Certified correlations of the spin-(½, 2) Heisenberg comb with a field along z

Each cell n ∈ ℤ has spins aₙ and bₙ of lengths ½ and 2 (ħ = 1), and

H = Σₙ [aₙ·aₙ₊₁ + 0.5 aₙ·bₙ − 0.5 (aᶻₙ + bᶻₙ)].

Bound the mean of O = (bᶻₙ)², averaged over n, in every ground state, and then other correlations.

Bounds, including those on probabilities, are rounded outwards (lower ones down, upper ones up). Widths and probabilities come from the printed bounds.

The spectrum of O runs from 0 to 4. A matrix-product state of bond dimension χ = 48 has energy at most U = −1.5906 per cell. A ground state of H is a trial state for H + tΣₙO, so if that operator's energy is at least L(t), then t⟨O⟩ ≥ L(t) − U.

For t = 0.25, that operator is the sum of the translates of

K = a₁·a₂ + 0.5 a₁·b₁ − 0.5 aᶻ₁ − 0.5 bᶻ₁ + 0.25 (bᶻ₁)².

The lowest sectors of K begin at −1.118 for total Sᶻ = 0, −1.2521 for 1 and −1 for 2. The lowest is a root of 32λ⁴ + 32λ³ − 20λ² − 10λ + 3. So ⟨O⟩ ≥ (−1.253 + 1.5906)/0.25 ≥ 1.350.

Averaged over translations, any state's density matrix on the consecutive sites b₁, a₂, b₂, a₃, b₃, a₄ (written b₁…a₄) has equal marginals on its first and last four spins. Minimizing the energy over all such matrices, at round values of t picked with hindsight from the optimization below, gives:

t | L(t) | ⟨O⟩
−1 | −5.552 | ≤ 3.962
−0.5 | −3.569 | ≤ 3.957
−0.2 | −2.3920 | ≤ 4.007
0.02 | −1.55278 | ≥ 1.891
0.05 | −1.4509 | ≥ 2.794
0.1 | −1.3125 | ≥ 2.781

With t optimized for each side, and shown rounded, the interval closes as follows. Each row rests on separate certificates, which are not printed. At infinite t, H drops out, which leaves a bound on O alone, such as an end of its spectrum. Widths are fractions of the operator's spectral range.

best cluster tried of each length, by L(0) | L(0) | best t (lower, upper) | ⟨O⟩ | width | time
a₁b₁a₂ | −1.830 | 0.14, −∞ | 1.505 to 4 | 62% | 0.05 s
a₁…b₂ | −1.795 | 0.1592, −∞ | 1.843 to 4 | 54% | 0.1 s
a₁…a₃ | −1.633 | 0.1084, −0.58 | 2.635 to 3.956 | 33% | 0.3 s
b₁…a₄ | −1.628 | 0.0614, −0.57 | 2.801 to 3.956 | 29% | 6 s

Without any U, b₁…a₄ allows 0 to 4; with U = −1.384 (χ = 1), 1.389 to 4; with U = −1.576 (χ = 2), 2.639 to 3.976.

The same method bounds other means. The last two columns, from the density matrix that gives L(0) and from the trial state, are uncertified.

operator | spectral range | proved on b₁…a₄ | width | at L(0) | trial state
aₙ·aₙ₊₁ | 1 | −0.476 to −0.242 | 23% | −0.398 | −0.328
aₙ·bₙ | 2.5 | −1.162 to −0.281 | 35% | −0.626 | −0.810
aᶻₙ | 1 | −0.163 to 0.021 | 18% | −0.082 | −0.078
bᶻₙ | 4 | 1.590 to 1.986 | 9.9% | 1.915 | 1.793
(bᶻₙ)² | 4 | 2.801 to 3.956 | 29% | 3.747 | 3.386
aᶻₙbᶻₙ | 2 | −0.390 to −0.001 | 19% | −0.201 | −0.228
aˣₙbˣₙ + aʸₙbʸₙ | 2.45 | −0.822 to −0.182 | 26% | −0.425 | −0.582
bᶻₙaᶻₙ₊₁ | 2 | −0.309 to 0.037 | 17% | −0.170 | −0.128
bˣₙaˣₙ₊₁ + bʸₙaʸₙ₊₁ | 2.45 | 0.059 to 0.551 | 20% | 0.300 | 0.329

These averages over n have consequences. The spins aₙ and bₙ add up to 3/2 with mean probability 51.2 to 86.5%. The signs of ⟨aᶻₙ⟩ and ⟨bᶻₙaᶻₙ₊₁⟩ stay open.